Lattice gas on the square-octagon lattice, with V₁, V₂, V₃, V₄ and V₅

The infinite square-octagon lattice consists of the integer points (x, y) with exactly one coordinate divisible by 3, with metric R² = x² + y². Each site has an occupation n = 0 or 1, and H = Σ V nᵢnⱼ, counting each pair once, with couplings labelled by symmetry class.

class | R² | example | pairs per site
1 | 1 | (1,0) to (2,0) | 1/2
2 | 2 | (1,0) to (0,1) | 1
3 | 4 | (−1,0) to (1,0) | 1/2
4 | 5 | (2,0) to (0,1) | 2
5 | 8 | (2,0) to (0,2) | 1

Bound the least energy per site E₀ at each density θ from 0 to 1/2, for (V₁, V₂, V₃, V₄, V₅) = (20, 6, 5, 1, −1), (10, 4, −1, 2, 1), (12, 8, 13, 12, 8) and (12, 4, 1, 2, −1).

With spatial averages θ = ⟨n⟩ and P = ⟨nᵢnⱼ⟩, the energy per site is E = (1/2)V₁P₁ + V₂P₂ + (1/2)V₃P₃ + 2V₄P₄ + V₅P₅. An inequality that holds in every state of a small cluster can be averaged over all the cluster's symmetry images. That makes it a linear constraint on these moments in any configuration, periodic or not. Below, a, b, c, … are the values on a cluster's sites, in order, and brackets give the classes of their pairs. Coexisting domains of two structures attain the chord between their points (θ, E). Kanamori's method proves a chord to be E₀ by writing E minus the chord as a sum of nonnegative terms.

For (20, 6, 5, 1, −1), E = 10P₁ + 6P₂ + (5/2)P₃ + 2P₄ − P₅. A search of periodic cells suggests these structures, with moments (θ, P₁, P₂, P₃, P₄, P₅):
I: the empty lattice; (0, 0, 0, 0, 0, 0); E = 0
II: particles only at (4,0), (0,1), (2,3), (0,5), with periods (6,−3), (3,6) (20-site cell); (1/5, 0, 0, 0, 0, 1/5); E = −1/5
III: particles only where x ≡ 2 mod 3 (4-site cell); (1/4, 0, 0, 0, 0, 0); E = 0
IV: particles only where 2x + 3y ≡ 0, 2 mod 6 (8-site cell); (3/8, 0, 0, 1/4, 1/8, 1/4); E = 5/8
V: particles only where x + y ≡ 2 mod 3 (4-site cell); (1/2, 0, 1/4, 0, 1/4, 1/4); E = 7/4

On the triangle a (1,0), b (2,0), c (0,2) [ab in class 1; ac in 4; bc in 5], the integer N = a+b−c has ⟨N⟩ = θ and ⟨N²⟩ = 3θ + 2P₁ − 2P₄ − 2P₅, so N(N−1) ≥ 0 gives L₁ = θ + P₁ − P₄ − P₅ ≥ 0.
Chord I–II is exact, as E + θ = L₁ + 9P₁ + 6P₂ + (5/2)P₃ + 3P₄ ≥ 0.
On the 6-site cluster a (0,−1), b (−1,0), c (1,0), d (2,0), e (0,1), f (0,2), add these lines, whose means follow the arrows:
  −(a + b + c + e) → −4θ
  cd + ef → 2P₁
  ab + ac + be + ce → 4P₂
  ae + bc → 2P₃
  ad + bf → 2P₄
  −df → −P₅
Over 2⁶ states the least sum is −1, so L₂ = 1 − 4θ + 2P₁ + 4P₂ + 2P₃ + 2P₄ − P₅ ≥ 0.
Chord II–III is exact, as E − (4θ − 1) = L₂ + 8P₁ + 2P₂ + (1/2)P₃ ≥ 0.
On the square a (0,−1), b (−1,0), c (1,0), d (0,1) [ab, ac, bd, cd in 2; ad, bc in 3], N = a+b+c+d has ⟨N⟩ = 4θ and ⟨N²⟩ = 4θ + 8P₂ + 4P₃, so (N−1)(N−2) ≥ 0 gives L₃ = 1 − 4θ + 4P₂ + 2P₃ ≥ 0.
Chord III–IV is exact, as E − (5θ − 5/4) = L₂ + (1/4)L₃ + 8P₁ + P₂ ≥ 0.
On (1,0), (2,0), (0,1) [ab in 1; ac in 2; bc in 4], (a+b+c−1)(a+b+c−2) ≥ 0 gives L₄ = 1 − 3θ + P₁ + P₂ + P₄ ≥ 0.
On a (0,−1), b (1,0), c (2,0), d (0,1) [bc in 1; ab, bd in 2; ad in 3; ac, cd in 4], N = a+b+c+d has ⟨N⟩ = 4θ and ⟨N²⟩ = 4θ + 2P₁ + 4P₂ + 2P₃ + 4P₄, so (N−1)(N−2) ≥ 0 gives L₅ = 1 − 4θ + P₁ + 2P₂ + P₃ + 2P₄ ≥ 0.
Chord IV–V is exact, as E − (9θ − 11/4) = L₁ + (3/4)L₃ + L₄ + L₅ + 7P₁ ≥ 0.

So at chemical potential μ the ground state has θ = 1/5 for −1 < μ < 4, θ = 1/4 for 4 < μ < 5 and θ = 3/8 for 5 < μ < 9. A linear program at fixed θ also bounds E₀, starting from the range that the one-site moment leaves each term alone (Fréchet's inequalities). The table gives its bound at the θ of II, III, IV and V as larger clusters are admitted, and the worst gap there, relative to the 25/8 by which V beats a random arrangement with the same θ, which has E = 39/8.

θ | 1/5 | 1/4 | 3/8 | 1/2 | gap
each term alone (Fréchet) | −1/5 | −1/4 | −3/8 | −1/2 | 72%
plus L on ≤ 3 sites | −1/5 | −1/4 | 0 | 1 | 24%
plus L on ≤ 4 sites | −1/5 | −1/4 | 5/8 | 7/4 | 8.0%
plus L on ≤ 6 sites | −1/5 | 0 | 5/8 | 7/4 | 0

For (10, 4, −1, 2, 1), E = 5P₁ + 4P₂ − (1/2)P₃ + 4P₄ + P₅. The candidates are:
I: θ = 0, E = 0
VI: particles only where 3x + y ≡ 0 mod 6 (8-site cell); (1/4, 0, 0, 1/4, 0, 0); E = −1/8
VII: particles only at (0,−1), (2,0), (4,0), (0,1), (2,3), (4,3), with periods (6,0), (0,6) (16-site cell); (3/8, 0, 0, 3/8, 1/8, 1/4); E = 9/16
VIII: particles only where 3x + y ≡ 0, 1, 5 mod 6 (8-site cell); (1/2, 0, 0, 1/2, 1/2, 0); E = 7/4

On (−1,0), (1,0) [in class 3], L₆ = ⟨a(1−b)⟩ = θ − P₃ ≥ 0.
Chord I–VI is exact, as E + (1/2)θ = (1/2)L₆ + 5P₁ + 4P₂ + 4P₄ + P₅ ≥ 0.
On a (1,0), b (2,0), c (0,1), d (0,2) [ab, cd in 1; ac in 2; ad, bc in 4; bd in 5], N = a+b+c+d has ⟨N⟩ = 4θ and ⟨N²⟩ = 4θ + 4P₁ + 2P₂ + 4P₄ + 2P₅, so (N−1)(N−2) ≥ 0 gives L₇ = 1 − 4θ + 2P₁ + P₂ + 2P₄ + P₅ ≥ 0.
On a (1,0), b (2,0), c (0,1), d (3,1), e (0,2), f (3,2), add:
  −(a + b + c + d) → −4θ
  ab + ce + df → 3P₁
  ac + bd → 2P₂
  ad + ae + bc + bf → 4P₄
  cd − ef → 0, in a further class 6′, with R² = 9
Over 2⁶ states the least sum is −1, so L₈ = 1 − 4θ + 3P₁ + 2P₂ + 4P₄ ≥ 0.
Chord VI–VII is exact, as E − ((11/2)θ − 3/2) = (1/2)L₆ + L₇ + (1/2)L₈ + (3/2)P₁ + 2P₂ ≥ 0.
Chord VII–VIII is exact, as E − ((19/2)θ − 3) = 2L₄ + (1/2)L₆ + L₇ + P₁ + P₂ ≥ 0.
So θ = 1/4 for −1/2 < μ < 11/2 and θ = 3/8 for 11/2 < μ < 19/2. At θ = 1/2 the linear program's bound, with Fréchet's inequalities always kept, drops from 7/4 to 29/20 without L₄. No other single L matters there.

For (12, 8, 13, 12, 8), E = 6P₁ + 8P₂ + (13/2)P₃ + 24P₄ + 8P₅. The candidates are:
I: θ = 0, E = 0
III: θ = 1/4, E = 0
IX: particles only at (1,0), (4,0), (5,0), (8,0), (0,1), (0,4), (0,5), (0,8), with periods (3,3), (9,−9) (24-site cell); (1/3, 1/6, 1/12, 0, 0, 0); E = 5/3
X: particles only where x ≡ 0 mod 3 (4-site cell); (1/2, 1/2, 0, 1/2, 0, 0); E = 25/4

Chord I–III is exact, as E = 6P₁ + 8P₂ + (13/2)P₃ + 24P₄ + 8P₅ ≥ 0.
On a (1,0), b (2,0), c (0,1), d (0,2), e (3,2), f (2,3), add:
  −(a + b + c + d) → −4θ
  ab + cd → 2P₁
  ac − ef → 0, in class 2
  ad + bc + be + df → 4P₄
  ae + bd + cf → 3P₅
Over 2⁶ states the least sum is −1, so L₉ = 1 − 4θ + 2P₁ + 4P₄ + 3P₅ ≥ 0.
Chord III–IX is exact, as E − (20θ − 5) = (5/3)L₃ + (2/3)L₅ + (8/3)L₉ + (5/2)P₃ + 12P₄ ≥ 0.
On (−1,0), (1,0), (0,2) [ab in 3; ac, bc in 4], (a+b+c−1)(a+b+c−2) ≥ 0 gives L₁₀ = 1 − 3θ + P₃ + 2P₄ ≥ 0.
Chord IX–X is exact, as E − ((55/2)θ − 15/2) = (5/3)L₃ + (2/3)L₅ + (8/3)L₉ + (5/2)L₁₀ + 7P₄ ≥ 0.
So θ = 1/4 for 0 < μ < 20 and θ = 1/3 for 20 < μ < 55/2. At θ = 1/2 the linear program's bound drops from 25/4 to 5 without L₁₀. No other single L matters there.

For (12, 4, 1, 2, −1), E = 6P₁ + 4P₂ + (1/2)P₃ + 4P₄ − P₅. The candidates are:
I: θ = 0, E = 0
II: θ = 1/5, E = −1/5
XI: particles only where 2x + 3y ≡ 0, 2, 10 mod 12 (16-site cell); (1/4, 0, 0, 1/8, 0, 1/4); E = −3/16
IV: θ = 3/8, E = 3/8
XII: particles only at (−1,−3), (1,−3), (5,−3), (−3,−2), (3,−1), (−1,0), (1,0), (4,0), (0,1), (−3,2), (3,2), (−2,3), (2,3), (−3,4), (3,4), (0,5), with periods (9,0), (0,9) (36-site cell); (4/9, 0, 5/18, 2/9, 1/18, 7/18); E = 19/18
V: θ = 1/2, E = 7/4

Chord I–II is exact, as E + θ = L₁ + 5P₁ + 4P₂ + (1/2)P₃ + 5P₄ ≥ 0.
Chord II–XI is exact, as E − ((1/4)θ − 1/4) = (3/4)L₁ + (1/4)L₂ + (19/4)P₁ + 3P₂ + (17/4)P₄ ≥ 0.
Chord XI–IV is exact, as E − ((9/2)θ − 21/16) = (3/4)L₁ + (1/4)L₂ + (17/16)L₈ + (25/16)P₁ + (7/8)P₂ ≥ 0.
On a cluster of 14 sites, optimized weights (not listed), checked on all 2¹⁴ states, give L₁₁ = 40 − 135θ + 41P₁ + 56P₂ + 16P₃ + 71P₄ − 7P₅ ≥ 0.
Chord IV–XII is not proved: E − ((49/5)θ − 116/35) = (4/5)L₁ + (68/35)L₄ + (3/70)L₅ + (13/70)L₈ + (1/35)L₁₁ + (52/35)P₁ ≥ 0 falls 1/70 short, at moments (11/28, 0, 1/14, 3/14, 3/28, 2/7) for which no structure was found.
Chord XII–V is exact, as E − ((25/2)θ − 9/2) = L₁ + 4L₄ + (1/2)L₁₀ + P₁ ≥ 0.
So θ = 1/5 for −1 < μ < 1/4 and θ = 1/4 for 1/4 < μ < 9/2. This leaves out the structures next to an unproved chord. At θ = 1/2 the linear program's bound drops from 7/4 to 3/2 without L₁, 29/20 without L₄ and 51/32 without L₁₀. No other single L matters there.

The searches whose results were kept took 0.8 s.